Casimir inequalities for a spin-½ Heisenberg strip with five sites, three triangles and one pendant spin per cell

Each cell n ∈ ℤ has spins aₙ, bₙ, cₙ, dₙ and fₙ of length ½ (ħ = 1), and

H = Σₙ [aₙ·bₙ + aₙ·cₙ + fₙ·aₙ₊₁ + aₙ·dₙ + dₙ·aₙ₊₁ + cₙ·dₙ + dₙ·fₙ + cₙ·fₙ].

Bound the ground-state energy per cell, e, in exact rationals by adding angular momenta.

Bounds and percentage ranges are rounded outwards (lower ends down, upper ends up), but a fraction's decimal after ≈ is rounded to the nearest. The gap and percentages come from the printed bounds.

Averaged over n, let x = ⟨aₙ·bₙ⟩, y = ⟨aₙ·cₙ + fₙ·aₙ₊₁⟩/2, z = ⟨aₙ·dₙ + dₙ·aₙ₊₁⟩/2, u = ⟨cₙ·dₙ + dₙ·fₙ⟩/2 and v = ⟨cₙ·fₙ⟩, so that e = x + 2y + 2z + 2u + v. A block here is two groups of spins, with one coupling inside each and one between them. The pairs in a group of total length A add up to [A(A + 1) − Σs(s + 1)]/2, and groups of lengths A ≥ B have a scalar product in [−B(A + 1), AB]. A block's lowest level, averaged over its images under the lattice's symmetries, is a linear inequality on the means, and a linear program combines these.

Single bonds give x ≥ −3/4, y ≥ −3/4, z ≥ −3/4, u ≥ −3/4 and v ≥ −3/4, so e ≥ −3/4 − 3/2 − 3/2 − 3/2 − 3/4 = −6.

Blocks of three spins:
- a₁·(b₁ + c₁) ≥ −½×(1 + 1), so x + y ≥ −1 (the last optimum had −3/2).
- a₁·(b₁ + d₁) ≥ −½×(1 + 1), so x + z ≥ −1 (was −3/2).
- (d₁ + f₁ + a₂)² ≥ 3/4 (spin ½ or more) puts its three pairs' sum at or above (3/4 − 3×3/4)/2, so y + z + u ≥ −3/4 (was −9/4).
- f₁·(c₁ + a₂) ≥ −½×(1 + 1), so y + v ≥ −1 (was −3/2).
- (c₁ + d₁ + f₁)² ≥ 3/4 (spin ½ or more) puts its three pairs' sum at or above (3/4 − 3×3/4)/2, so 2u + v ≥ −3/4 (was −9/4).
Then e = (1/5)(x + y) + (4/5)(x + z) + (6/5)(y + z + u) + (3/5)(y + v) + (2/5)(2u + v) ≥ −1/5 − 4/5 − 9/10 − 3/5 − 3/10 = −14/5 = −2.8. An optimal point is x = −13/20, y = −7/20, z = −7/20, u = −1/20, v = −13/20.

Blocks of four spins:
- a₂·(f₁ + b₂ + c₂) ≥ −½×(3/2 + 1), so x + 2y ≥ −5/4 (was −27/20).
- a₂·(d₁ + b₂ + d₂) ≥ −½×(3/2 + 1), so x + 2z ≥ −5/4 (was −27/20).
Then e = (2/5)(x + 2y) + (3/5)(x + 2z) + (4/5)(y + z + u) + (2/5)(y + v) + (3/5)(2u + v) ≥ −1/2 − 3/4 − 3/5 − 2/5 − 9/20 = −27/10 = −2.7. An optimal point is x = −11/20, y = −7/20, z = −7/20, u = −1/20, v = −13/20.

Blocks of five spins:
- a₂·(d₁ + f₁ + b₂ + c₂) ≥ −½×(2 + 1), so x + 2y + z ≥ −3/2 (was −8/5).
- a₂·(d₁ + f₁ + b₂ + d₂) ≥ −½×(2 + 1), so x + y + 2z ≥ −3/2 (was −8/5).
Then e = (2/5)(x + 2y + z) + (3/5)(x + y + 2z) + (2/5)(y + z + u) + (1/5)(y + v) + (4/5)(2u + v) ≥ −3/5 − 9/10 − 3/10 − 1/5 − 3/5 = −13/5 = −2.6. An optimal point is x = −9/20, y = −7/20, z = −7/20, u = −1/20, v = −13/20.

Blocks of six spins:
- a₂·(d₁ + f₁ + b₂ + c₂ + d₂) ≥ −½×(5/2 + 1), so x + 2y + 2z ≥ −7/4 (was −37/20).
Then e = (x + 2y + 2z) + (2u + v) ≥ −7/4 − 3/4 = −5/2 = −2.5. An optimal point is x = −3/4, y = −1/4, z = −1/4, u = 0, v = −3/4.

All two-group blocks of up to six among seven consecutive spins (ordered a₁, b₁, c₁, d₁, f₁, a₂, …), with 19 unknowns, give e ≥ −23/10 = −2.3 from 6 inequalities, a separate certificate that is not printed.

From above, take products of blocks in which two groups at full length are coupled to their least total spin. The projection theorem gives the moments, and a bond between blocks has their product. Periods of 1 and 2 cells were searched.
- Single spins, repeated every cell: point a₁, f₁ up and b₁, c₁, d₁ down. Then x = −1/4, y = (1/4 − 1/4)/2 = 0, z = −1/4, u = (1/4 − 1/4)/2 = 0 and v = −1/4, so e ≤ −1.
- Pairs, repeated every cell: couple c₁ with f₁ to a singlet, so that ⟨c₁·f₁⟩ = −3/4; point a₁ up and b₁, d₁ down. Then x = −1/4, y = 0, z = −1/4, u = 0 and v = −3/4, so e ≤ −3/2 = −1.5.
- Up to five spins, repeated every cell: couple b₁ + c₁ + d₁ (spin 3/2) with a₁ + f₁ (spin 1) to total spin ½, pointing up, so that, for example, ⟨a₁·b₁⟩ = −5/12, ⟨bᶻ₁⟩ = 5/18 and ⟨aᶻ₁⟩ = −1/6. Then x = −5/12, y = (1/36 − 5/12)/2 = −7/36, z = (−5/108 − 5/12)/2 = −25/108, u = (1/4 − 5/12)/2 = −1/12 and v = −5/12, so e ≤ −50/27 ≈ −1.8519.

Numerically, locally translation-invariant density matrices on 11 spins certify e ≥ −2.1056 (1 s for the best cluster tried), and a matrix-product state of bond dimension 32 certifies e ≤ −2.0998 (0.8 s). The gap between the rational bounds −23/10 (from all two-group blocks) and −50/27 is 0.448, about 21% of |e| ≈ 2.0998. By the numerical bounds, the rational lower bound's own error is 43 to 45% of that gap.

The matrix-product state has x = −0.4506, y = −0.1585, z = −0.3066, u = −0.0219 and v = −0.6753 (uncertified). Its excess over −5/2 is the sum of each inequality's slack times its multiplier:

inequality | slack | multiplier | product
x + 2y + 2z ≥ −7/4 | 0.3692 | 1 | 0.3692
2u + v ≥ −3/4 | 0.0309 | 1 | 0.0309

These products, from the rounded means, add up to 0.4001.

With coupling J on the v bonds, e = x + 2y + 2z + 2u + Jv. Leaving out the uncoupled pairs, the inequalities above give:

J | optimal x, y, z, u, v | e ≥
0 to 1 | −3/4, −1/4, −1/4, −1/4, −1/4 | −9/4 − (1/4)J
1 to 4 | −3/4, −1/4, −1/4, 0, −3/4 | −7/4 − (3/4)J